The binding threshold of a well with an algebraic tail in four dimensions

(a) A particle in four dimensions has H = −∇² + V with V = gP and P = 1/(1 + r²) − 2/(1 + r²)² (ħ²/2m = 1). Enclose the coupling g* > 0 above which it has a negative level with angular momentum ℓ = 1.
(b) As in (a), with P = 1/(1 + r²) − 4/(1 + r²)².

(a) Writing ψ = rYf(r), with Y a spherical harmonic, makes f a radial function in 6 dimensions, with ∇²f = f″ + 5f′/r and weight r⁵. Put y = 1/(1 + r²) ∈ (0, 1], so that y′ = −2ry², r² = 1/y − 1 and P = y − 2y². For real W(r), integrating ‖f′ + Wf‖² by parts gives H = A†A + U, with A = d/dr + W and U = V + div W − W², where div W = W′ + 5W/r. As A†A ≥ 0, H ≥ inf U, and a number lies under U if the difference can be written with no negative term. If U ≥ 0 at some g, nothing binds there or at any smaller g.

At g = 58, W = 29ry/3 has
  div W = 116y/3 + 58y²/3 and W² = 841y/9 − 841y²/9
  U = 29y/9 − 29y²/9 = (29/9)y(1 − y) ≥ 0
so g* ≥ 58.

Take f = φ = y⁵. Averaging over the normalized φ², ⟨yⁿ⁺¹⟩/⟨yⁿ⟩ = (n + 7)/(n + 10), so ⟨y⟩ = 7/10 and ⟨y²⟩ = 28/55. Then
  kinetic = ⟨100y − 100y²⟩ = 70 − 560/11 = 210/11
  potential/g = ⟨y − 2y²⟩ = 7/10 − 56/55 = −7/22
so it binds once g > (210/11)/(7/22) = 60, and g* ≤ 60.

So 58.00 ≤ g* ≤ 60.00, a gap of 3.3% of g* itself. Numerically (uncertified) g* ≈ 60.000. On the same scale the lower bound misses it by 3.3%, and the upper by under 0.01%.

(b) Put y = 1/(1 + r²) ∈ (0, 1], so that y′ = −2ry², r² = 1/y − 1 and P = y − 4y².

At g = 23/2, W = 23ry/4 has
  div W = 23y + 23y²/2 and W² = 529y/16 − 529y²/16
  U = 23y/16 − 23y²/16 = (23/16)y(1 − y) ≥ 0
so g* ≥ 23/2.

Take f = φ = y³. Averaging over the normalized φ², ⟨yⁿ⁺¹⟩/⟨yⁿ⟩ = (n + 3)/(n + 6), so ⟨y⟩ = 1/2 and ⟨y²⟩ = 2/7. Then
  kinetic = ⟨36y − 36y²⟩ = 18 − 72/7 = 54/7
  potential/g = ⟨y − 4y²⟩ = 1/2 − 8/7 = −9/14
so it binds once g > (54/7)/(9/14) = 12, and g* ≤ 12.

So 11.50 ≤ g* ≤ 12.00, a gap of 4.2% of g* itself. Numerically (uncertified) g* ≈ 12.000. On the same scale the lower bound misses it by 4.2%, and the upper by under 0.01%.